The best shape of cluster for the infinite-U Hubbard model on the honeycomb lattice at n = 1/2

Spin-½ electrons move on an infinite two-dimensional lattice with sites A and B in each cell, and the operators c are projected so that no site is doubly occupied. Each cell's bonds, with the far end's cell offset in brackets, are A–B, B–A(1,0), B–A(0,1). Each site has three bonds.

  H = −Σ_bonds t T_ij,

with T_ij = Σ_σ (c†_iσ c_jσ + h.c.) and n_i = n_i↑ + n_i↓. Here t = 1. There are n = 1/2 electrons per site, or 1 per cell, and e is the ground-state energy per site.

Which of these clusters of six sites gives the highest lower bound on e? Sites are named by position, so B10 is site B of cell (1,0).
  (a) A00 B00 A01 B01 B10 A11
  (b) A00 B00 A01 B01 A10 A11
  (c) A00 B00 A01 B01 A10 B10
  (d) A01 B01 A02 B10 A11 B11
  (e) B00 A01 B01 A10 B10 A11

Bounds are rounded outwards (lower ones down, upper ones up), and a tiny safety margin can shift even round values. Gaps come from the printed numbers.

Averaging a ground state over the lattice's symmetries keeps its energy and gives equivalent terms equal means. All sites are equivalent. So if a cluster operator h has the same total coefficient, for each type of term, as one cell of H − μ Σ n_i, then 2e − μ = ⟨h⟩, which is at least the lowest level λ of h over all sectors of particle number and Sᶻ. Each bound has its own best μ, and a cluster's means refer to a mixture of the lowest states of h with the right density. A cell has three bonds, so with the sites numbered as listed, equal weights are:
cluster | bonds | shape | weight of a bond | of a site
(a) | 12 23 34 46 56 | path | 3/5 | 1/3
(b) | 12 23 25 34 46 | tree | 3/5 | 1/3
(c) | 12 23 25 34 56 | tree | 3/5 | 1/3
(d) | 12 23 25 45 56 | tree | 3/5 | 1/3
(e) | 12 14 23 36 45 56 | 6-ring | 1/2 | 1/3

Upper bounds come from trial states. Uncorrelated sites, filled at random, have energy 0. A Fermi sea with one fixed spin direction on each site (a net spin of 0.25 per site) gives e ≤ −0.7872. Separate strips holding 11/12 of the bonds, in matrix-product states of bond dimension 50, give e ≤ −0.7393. A gap is the distance from a lower bound to −0.7872, relative to the energy 0.7872 gained over the uncorrelated sites.

Each bound is at its best μ. N lists the particle numbers in one optimal mixture, with uncertified probabilities.
cluster | equal weights | optimized weights | gap | N | seconds
(a) | −1.0482 | −1.0001 | 27% | 3 | 0.1
(b) | −0.9919 | −0.9551 | 21% | 2 (0.03), 3 (0.94), 4 (0.03) | 0.1
(c) | −1.0385 | −0.9463 | 20% | 3 | 0.1
(d) | −0.9358 | −0.9125 | 16% | 3 | <0.1
(e) | −1.0001 | −1.0001 | 27% | 3 | <0.1

Cluster (d) is best either way. More bonds do not settle it: (e) has 6, against 5 in (d). Reweighting helps (c) most, by 0.0922.

The weights of (c), at μ = 0.04, round to
  h = −0.76 T_12 − 1.85(T_23 + T_25)/2 − 0.39(T_34 + T_56)/2 − 0.01 n_1 − 0.01 n_2 − 0.03(n_3 + n_5)/2 − 0.03(n_4 + n_6)/2.
With 0, 1, 2, … electrons the lowest levels are about 0.00, −1.53, −1.87, −1.933, −1.894, −1.59, −0.08. The proved minimum gives e ≥ [−1.9326 + 0.04]/2 = −0.9463.

For (d), at μ = 0, h is the sum over rows of the coefficient times the average of the operators.
operators | equal share | mean at equal shares (uncertified) | optimized coefficient, rounded
T_ij, total −3:
  T_12, T_23, T_45, T_56 | 4/5 | 0.67 | −2.02
  T_25 | 1/5 | 0.43 | −0.98
n_i, total 0:
  n_1, n_3, n_4, n_6 | 2/3 | 0.50 | −0.03
  n_2, n_5 | 1/3 | 0.50 | 0.03
The levels are about 0.00, −1.35, −1.778, −1.825, −1.791, −1.37, 0.00. The proved minimum gives e ≥ −1.8250/2 = −0.9125. Equal weights let ⟨T_12⟩ exceed ⟨T_25⟩ by 0.24, and the optimum brings both to about 0.61.

Two shapes can share H, each adding its own λ. Pairing (d) with (a), (b), (c) or (e) gains nothing at this precision.

Result: −0.9125 ≤ e ≤ −0.7872, a gap of 16%. The lower bound comes from cluster (d), as worked above.